Rotating before bounding: a cluster–Ising model on an open chain of three sites

Each site has a spin ½ with Pauli matrices X, Y, Z, and a string is a product of these. Enclose the lowest eigenvalue E₀ of
  (a) H = −X₁Z₂ − Z₁X₂Z₃ − Z₂X₃ − X₁X₂ − X₂X₃
  (b) H = −2X₁Z₂ − Z₁X₂Z₃ − 2Z₂X₃ − 2X₁X₂ − 2X₂X₃
  (c) H = −2X₁Z₂ − Z₁X₂Z₃ − 2Z₂X₃ + 3Z₁Z₂ + 3Z₂Z₃
  (d) H = −4X₁Z₂ − 2Z₁X₂Z₃ − 4Z₂X₃ + 3X₁X₂ − 3X₂X₃

Bounds, including intermediate ones, are rounded outwards (lower ones down, upper ones up). Percentages come from the rounded numbers as printed.

(a) A sum Σ aP of mutually anticommuting strings squares to Σ a², so it is at least −√(Σ a²). Splitting the terms into such groups,
  −X₁X₂ − X₁Z₂ ≥ −√(1 + 1) = −√2
  −X₂X₃ − Z₂X₃ ≥ −√(1 + 1) = −√2
  −Z₁X₂Z₃ ≥ −1
and E₀ ≥ −1 − 2√2 ≥ −3.8285.

A unitary U = exp(iθG/2) keeps the spectrum but changes this bound, so G and θ can be chosen to improve it. A string P that anticommutes with G becomes U†PU = cP + i·sPG, where c = cos θ and s = sin θ. G = Y₂ with c = 0.6, s = −0.8 sends
  −X₁Z₂ → −0.6X₁Z₂ + 0.8X₁X₂, −Z₁X₂Z₃ → −0.6Z₁X₂Z₃ − 0.8Z₁Z₂Z₃, −Z₂X₃ → −0.6Z₂X₃ + 0.8X₂X₃, −X₁X₂ → −0.6X₁X₂ − 0.8X₁Z₂, −X₂X₃ → −0.6X₂X₃ − 0.8Z₂X₃
and gives H′ = −1.4X₁Z₂ + 0.2X₁X₂ − 0.6Z₁X₂Z₃ − 0.8Z₁Z₂Z₃ − 1.4Z₂X₃ + 0.2X₂X₃.

Grouping again,
  0.2X₁X₂ − 1.4X₁Z₂ ≥ −1.415
  0.2X₂X₃ − 0.6Z₁X₂Z₃ ≥ −0.633
  −1.4Z₂X₃ − 0.8Z₁Z₂Z₃ ≥ −1.613
so E₀ ≥ −3.661.

For an upper bound, use the original H and take the state (unnormalized, with Z = 1 on ↑):
  |↑↑↑⟩ + 2|↑↑↓⟩ + 2|↑↓↑⟩ − |↑↓↓⟩ + 2|↓↑↑⟩ + |↓↑↓⟩ − |↓↓↑⟩ + 2|↓↓↓⟩ on sites 1, 2 and 3, with ⟨X₁X₂⟩ = ⟨X₂X₃⟩ = 3/5, ⟨X₁Z₂⟩ = ⟨Z₂X₃⟩ = ⟨Z₁X₂Z₃⟩ = 4/5
This gives ⟨H⟩ = −4/5 − 4/5 − 4/5 − 3/5 − 3/5 = −18/5 = −3.6.

Hence −3.661 ≤ E₀ ≤ −3.6, a gap of 1.7% of the trial energy's depth below the spectrum's mean (at 0). Numerically (uncertified) E₀ ≈ −3.6056, so the lower bound has 91% of the slack.

(b) Grouping the terms,
  −2X₁X₂ − 2X₁Z₂ ≥ −√(4 + 4) = −2√2
  −2X₂X₃ − 2Z₂X₃ ≥ −√(4 + 4) = −2√2
  −Z₁X₂Z₃ ≥ −1
and E₀ ≥ −1 − 4√2 ≥ −6.6569.

G = Y₂ with c = 0.6, s = −0.8 sends
  −2X₁Z₂ → −1.2X₁Z₂ + 1.6X₁X₂, −Z₁X₂Z₃ → −0.6Z₁X₂Z₃ − 0.8Z₁Z₂Z₃, −2Z₂X₃ → −1.2Z₂X₃ + 1.6X₂X₃, −2X₁X₂ → −1.2X₁X₂ − 1.6X₁Z₂, −2X₂X₃ → −1.2X₂X₃ − 1.6Z₂X₃
and gives H′ = −2.8X₁Z₂ + 0.4X₁X₂ − 0.6Z₁X₂Z₃ − 0.8Z₁Z₂Z₃ − 2.8Z₂X₃ + 0.4X₂X₃.

Grouping again,
  0.4X₁X₂ − 2.8X₁Z₂ ≥ −2.829
  0.4X₂X₃ − 0.6Z₁X₂Z₃ ≥ −0.722
  −2.8Z₂X₃ − 0.8Z₁Z₂Z₃ ≥ −2.913
so E₀ ≥ −6.464.

For an upper bound, use the original H and take the state:
  |↑↑↑⟩ + 2|↑↑↓⟩ + 2|↑↓↑⟩ − |↑↓↓⟩ + 2|↓↑↑⟩ + |↓↑↓⟩ − |↓↓↑⟩ + 2|↓↓↓⟩ on sites 1, 2 and 3, with ⟨X₁X₂⟩ = ⟨X₂X₃⟩ = 3/5, ⟨X₁Z₂⟩ = ⟨Z₂X₃⟩ = ⟨Z₁X₂Z₃⟩ = 4/5
This gives ⟨H⟩ = −2·(4/5) − 4/5 − 2·(4/5) − 2·(3/5) − 2·(3/5) = −32/5 = −6.4.

Hence −6.464 ≤ E₀ ≤ −6.4, a gap of 1.0% of the trial energy's depth below the spectrum's mean (at 0). Numerically E₀ ≈ −6.4031, so the lower bound has 95% of the slack.

(c) Grouping the terms,
  −2X₁Z₂ + 3Z₁Z₂ ≥ −√(4 + 9) = −√13
  −2Z₂X₃ + 3Z₂Z₃ ≥ −√(4 + 9) = −√13
  −Z₁X₂Z₃ ≥ −1
and E₀ ≥ −1 − 2√13 ≥ −8.2112.

G = Z₁Y₂ with c = 0.96, s = 0.28 sends
  −Z₁X₂Z₃ → −0.96Z₁X₂Z₃ + 0.28Z₂Z₃, −2Z₂X₃ → −1.92Z₂X₃ − 0.56Z₁X₂X₃, 3Z₁Z₂ → 2.88Z₁Z₂ + 0.84X₂, 3Z₂Z₃ → 2.88Z₂Z₃ + 0.84Z₁X₂Z₃
and gives H′ = −2X₁Z₂ − 0.12Z₁X₂Z₃ + 3.16Z₂Z₃ − 1.92Z₂X₃ − 0.56Z₁X₂X₃ + 2.88Z₁Z₂ + 0.84X₂.

Grouping again,
  0.84X₂ − 1.92Z₂X₃ + 3.16Z₂Z₃ ≥ −3.792
  −2X₁Z₂ + 2.88Z₁Z₂ ≥ −3.507
  −0.56Z₁X₂X₃ − 0.12Z₁X₂Z₃ ≥ −0.573
so E₀ ≥ −7.872.

For an upper bound, use the original H and take the state:
  |↑↑↑⟩ + 2|↑↑↓⟩ + 6|↑↓↑⟩ − 2|↑↓↓⟩ + 2|↓↑↑⟩ + 6|↓↑↓⟩ − 2|↓↓↑⟩ + |↓↓↓⟩ on sites 1, 2 and 3, with ⟨X₁Z₂⟩ = ⟨Z₂X₃⟩ = 28/45, ⟨Z₁Z₂⟩ = ⟨Z₂Z₃⟩ = −7/9, ⟨Z₁X₂Z₃⟩ = 4/9
This gives ⟨H⟩ = −2·(28/45) − 4/9 − 2·(28/45) + 3·(−7/9) + 3·(−7/9) = −38/5 = −7.6.

Hence −7.872 ≤ E₀ ≤ −7.6, a gap of 3.6% of the trial energy's depth below the spectrum's mean (at 0). Numerically E₀ ≈ −7.6056, so the lower bound has 98% of the slack.

(d) Grouping the terms,
  3X₁X₂ − 4X₁Z₂ ≥ −√(9 + 16) = −5
  −3X₂X₃ − 4Z₂X₃ ≥ −√(9 + 16) = −5
  −2Z₁X₂Z₃ ≥ −2
and E₀ ≥ −12.

G = Y₂ with c = 0.6, s = −0.8 sends
  −4X₁Z₂ → −2.4X₁Z₂ + 3.2X₁X₂, −2Z₁X₂Z₃ → −1.2Z₁X₂Z₃ − 1.6Z₁Z₂Z₃, −4Z₂X₃ → −2.4Z₂X₃ + 3.2X₂X₃, 3X₁X₂ → 1.8X₁X₂ + 2.4X₁Z₂, −3X₂X₃ → −1.8X₂X₃ − 2.4Z₂X₃
and gives H′ = 5X₁X₂ − 1.2Z₁X₂Z₃ − 1.6Z₁Z₂Z₃ − 4.8Z₂X₃ + 1.4X₂X₃.

Grouping again,
  5X₁X₂ − 4.8Z₂X₃ ≥ −6.932
  1.4X₂X₃ ≥ −1.4
  −1.2Z₁X₂Z₃ − 1.6Z₁Z₂Z₃ ≥ −2
so E₀ ≥ −10.332.

For an upper bound, use the original H and take the state with X₁Z₂ = Z₂X₃ = Z₁X₂Z₃ = 1. Only products of the fixed strings have nonzero means, so ⟨X₁X₂⟩ = ⟨X₂X₃⟩ = 0. This gives ⟨H⟩ = −4 − 2 − 4 = −10.

Hence −10.332 ≤ E₀ ≤ −10, a gap of 3.3% of the trial energy's depth below the spectrum's mean (at 0). Numerically E₀ ≈ −10.0000, so the lower bound has all of the slack.